The mixture A₅B₃C₂ in a one-dimensional trap, with contact forces

Five bosons A of mass 1, three bosons B of mass 1 and two bosons C of mass 4 move in ℝ, each with p²/2m + ½mx² (ħ = ω = 1). A pair at distance r has V = 0 for AA, V = 0.5δ(r) for AB, V = −0.25δ(r) for AC, V = 0.25δ(r) for BB, V = −0.75δ(r) for BC and V = 0.25δ(r) for CC. E is the ground-state energy.

Bounds, including those on the pairs' levels, are rounded outwards (lower ones down, upper ones up). The gap and percentages come from the printed numbers.

The total mass is 5 + 3 + 8 = 16. Post's identity makes H − 1/2 a sum of pair terms ½wp² + ½kr² + V, with k = mm′/16 and w = (m + m′)²/(16mm′). For gδ(r) the lowest level is η√(wk), where 2Γ(¾ − η/2)/Γ(¼ − η/2) = −γ and γ = g/(w³k)^¼.
pair | number | k | w | √(wk) | γ | η | level ≥
AA | 10 | 1/16 | 1/4 | 0.1250 | 0 | 0.5000 | 0.0625
AB | 15 | 1/16 | 1/4 | 0.1250 | 2.828 | 1.1745 | 0.1468
AC | 10 | 1/4 | 25/64 | 0.3125 | −0.7155 | −0.0378 | −0.0119
BB | 3 | 1/16 | 1/4 | 0.1250 | 1.414 | 0.9874 | 0.1234
BC | 6 | 1/4 | 25/64 | 0.31250 | −2.146625 | −2.25313 | −0.7042
CC | 1 | 1 | 1/4 | 0.5000 | 0.7071 | 0.8067 | 0.4033
So E ≥ 0.5 + 10 × 0.0625 + 15 × 0.1468 − 10 × 0.0119 + 3 × 0.1234 − 6 × 0.7042 + 0.4033 = −0.2437.

The internal kinetic energy of A₅, B₃ and C₂ can be reshared, since any normalized mix of pᵢ − P/N, pⱼ − P′/N′ and two species' relative momentum is conjugate to r, with P and P′ their total momenta. A share s from N bosons of total mass M gives like pairs w = 4s/M, and n unlike pairs √w = Σ√(s(N − 1)²/Mn) + √((M + M′)²/16MM′n). A gives 0.119 (was 5/16) to AA, 0.227 (was 3/16) to AB and 0.654 (was 1/2) to AC; B gives 0.068 (was 5/16) to AB, 0.046 (was 3/16) to BB and 0.886 (was 1/2) to BC; C gives 0.158 (was 5/16) to AC, 0.712 (was 3/16) to BC and 0.13 (was 1/2) to CC (90 ms to optimize).
pair | w, rounded down | √(wk) | γ | η | level ≥
AA | 0.119 × 4/5 ≥ 0.095200 | 0.07714 | 0 | 0.5000 | 0.0385
AB | [√(0.227 × 16/75) + √(0.068 × 4/45) + √(4/225)]² ≥ 0.18588 | 0.1078 | 3.532 | 1.2266 | 0.1322
AC | [√(0.654 × 8/25) + √(0.158 × 1/80) + √(169/6400)]² ≥ 0.44144 | 0.3322 | −0.6528 | 0.0216 | 0.0071
BB | 0.046 × 4/3 ≥ 0.061333 | 0.06191 | 4.057 | 1.2561 | 0.0777
BC | [√(0.886 × 2/9) + √(0.712 × 1/48) + √(121/2304)]² ≥ 0.63151 | 0.3973 | −1.4972 | −1.0283 | −0.4086
CC | 0.13 × 1/2 ≥ 0.065000 | 0.25495 | 1.942 | 1.07583 | 0.2742
Now E ≥ 0.5 + 10 × 0.0385 + 15 × 0.1322 + 10 × 0.0071 + 3 × 0.0777 − 6 × 0.4086 + 0.2742 = 0.9947.

From above take exp(−½Σar²), with a = 0.074 for AA, −0.017 for AB, 0.29 for AC, 0.044 for BB, 0.59 for BC and 0.74 for CC. A pair has ⟨r²⟩ = (1/2)R and ⟨δ⟩ = 1/√(πR), where R is its resistance in a network of conductances a. Modes within A have stiffness 5 × 0.074 − 3 × 0.017 + 2 × 0.29 = 0.899, within B have stiffness −5 × 0.017 + 3 × 0.044 + 2 × 0.59 = 1.227 and within C have stiffness 5 × 0.29 + 3 × 0.59 + 2 × 0.74 = 4.7. Energies are rounded up.
pair | R | (1/4)a(1/m + 1/m′) | (1/4)kR | ⟨V⟩ | all such pairs
AA | 2/0.899 ≈ 2.225 | 0.0370 | 0.0348 | 0 | 0.7180
AB | (4/5)/0.899 + (2/3)/1.227 + 1/1.339 ≈ 2.180 | −0.0085 | 0.0341 | 0.1911 | 3.2505
AC | (4/5)/0.899 + (1/2)/4.7 + 1/2.625 ≈ 1.377 | 0.0907 | 0.0861 | −0.1201 | 0.5670
BB | 2/1.227 ≈ 1.630 | 0.0220 | 0.0255 | 0.1105 | 0.4740
BC | (2/3)/1.227 + (1/2)/4.7 + 1/3.2604 ≈ 0.9564 | 0.1844 | 0.0598 | −0.4326 | −1.1304
CC | 2/4.7 ≈ 0.4255 | 0.0925 | 0.1064 | 0.2163 | 0.4152
With the centre of mass, E ≤ 4.7943.

So 0.9947 ≤ E ≤ 4.7943. The gap 3.7996 is 53% of the trial state's Σ|⟨V⟩| = 7.21, and resharing closed 25% of Post's. Gaussians of the unrounded widths overshoot the reshared levels by totals of 0.0700 for AA, 1.7148 for AB, 0.3903 for AC, 0.2031 for BB, 1.2052 for BC and 0.0867 for CC, leaving 0.1295 for the trial state's extra kinetic energy and rounding. Attraction wins, as E is below the free 5.

Changing only AB gives:
V for AB | A's share to AB | Post | reshared | upper
−0.5δ(r) | 0.674 | −9.889 | −6.424 | −2.784
0.25δ(r) | 0.158 | −0.595 | 0.733 | 3.262
δ(r) | 0.295 | 0.023 | 1.216 | 7.372